An exciton in a spherical nanocrystal with an ionized donor

An electron (1) and a hole (2) have the mass ratio m₂/m₁ = 3. In excitonic units, without image forces, H = −0.375∇₁² − 0.125∇₂² − 2/r₁ + 2/r₂ − 1/r₁₂, in the continuum ball r < 0.25, with ψ = 0 at its wall. Enclose E, the lowest L = 0 level.

Bounds are rounded outwards (lower ones, floors and orbital energies down, and upper ones and Ritz values up). Gaps and differences come from the printed numbers.

With T₁ and T₂ the kinetic terms, 0.1T₁ + 0.005T₂ − 1/r₁₂ is hydrogen-like with 1/μ = 0.07625, so it's at least −μ/2 ≥ −6.6. The rest, with 0.9T₁ and 0.995T₂, has independent particles. Their orbitals, bounded by local energies and named as in hydrogen, put floors under the first levels. The last column is an estimate from above, from the largest basis below.
level | orbitals | their energies | floor | Ritz value
1 | 1s 1s | 33.0, 37.7 | 64.1 | 69.9
2 | 1s 2s | 33.0, 102.5 | 128.9 | 134.7
3 | 2p 2p | 94.0, 54.6 | 142.0 | 153.6
4 | 2s 1s | 187.9, 37.7 | 219.0 | 236.1
5 | 2p 3p | 94.0, 137.3 | 224.7 | 237.4
Given a floor ρ under level 2, Temple's inequality is E ≥ ⟨H⟩ − variance/(ρ − ⟨H⟩) for ⟨H⟩ < ρ. Lehmann's method optimizes it, and can use any later floor that exceeds the previous level's Ritz value, as at levels 2, 3 and 4.

Let x₁, x₂ and x₁₂ be the distances in units of the radius. Trial functions are (1 − x₁)(1 − x₂) times a polynomial Q in them.
Q = 1 has, in the unit ball, ⟨−½∇₁²⟩ = 5, ⟨−½∇₂²⟩ = 5, ⟨1/x₁⟩ = 5/2, ⟨1/x₂⟩ = 5/2 and ⟨1/x₁₂⟩ = 25/14. In H these count 12, 4, −8, 8 and −4 times. So ⟨H⟩ ≈ 60.00 + 20.00 − 20.00 + 20.00 − 7.14, and E ≤ 72.9. With variance 987.9, Temple subtracts 987.9/56.04: E ≥ 55.2, which is weaker than level 1's floor.
Q = 2 + 2x₂ − x₁₂ has ⟨−½∇₁²⟩ = 19008/3749, ⟨−½∇₂²⟩ = 39171/7498, ⟨1/x₁⟩ = 19603/7498, ⟨1/x₂⟩ = 16579/7498 and ⟨1/x₁₂⟩ = 14197/7498. So ⟨H⟩ ≈ 60.84 + 20.90 − 20.92 + 17.69 − 7.57, and E ≤ 71.0. With variance 359.8, Temple subtracts 359.8/57.96: E ≥ 64.7.
Q = 7 + 7x₁ + 36x₂ − 3x₁₂ − 9x₁² − 4x₁x₂ − 22x₂² − 2x₂x₁₂ + x₁₂² has ⟨−½∇₁²⟩ ≈ 5.01467, ⟨−½∇₂²⟩ ≈ 5.13631, ⟨1/x₁⟩ ≈ 2.62124, ⟨1/x₂⟩ ≈ 2.17275 and ⟨1/x₁₂⟩ ≈ 1.81342. So ⟨H⟩ ≈ 60.18 + 20.55 − 20.97 + 17.38 − 7.25, and E ≤ 69.9. With variance 27.91, Temple subtracts 27.91/59.01: E ≥ 69.4.

All Q up to a given degree, with gaps relative to ⟨1/r₁₂⟩ ≈ 7.21:
degree | functions | level whose floor is used | Lehmann lower | Ritz upper | relative gap | seconds, given the integrals
0 | 1 | 2 | 55 | 72.9 | 2.5 | 0.006
1 | 4 | 2 | 65.0 | 70.73 | 0.79 | 0.01
2 | 10 | 2 | 69.68 | 69.873 | 0.027 | 0.02
3 | 20 | 4 | 69.834 | 69.8459 | 0.0017 | 0.02
4 | 35 | 4 | 69.84217 | 69.842691 | 7.2e-5 | 0.02
5 | 56 | 4 | 69.842559 | 69.8426098 | 7.0e-6 | 0.02
7 | 120 | 4 | 69.8426021 | 69.84260461 | 3.5e-7 | 0.03
9 | 220 | 4 | 69.84260410 | 69.84260453 | 6.0e-8 | 0.07
The first of these printed bounds to beat the floor 64.1 is at degree 1.

At degree 5, keeping only some powers of x₁₂, with the best Ritz value standing for E:
powers | functions | Lehmann | Ritz | E − Lehmann | Ritz − E
0 only | 21 | 69.64 | 69.95 | 0.20 | 0.11
0, 2, 4 | 34 | 69.768 | 69.855 | 0.075 | 0.012
0, 1 | 36 | 69.833 | 69.8460 | 0.0096 | 0.0034

The best function's kinetic energies are 60.11 and 20.63, and the central charge contributes −20.93 and 17.24 (uncertified). As the radius varies:
radius | lower | upper
0.15 | 205.365 | 205.366
0.2 | 112.430 | 112.431
0.25 | 69.842 | 69.843
0.3 | 46.943 | 46.944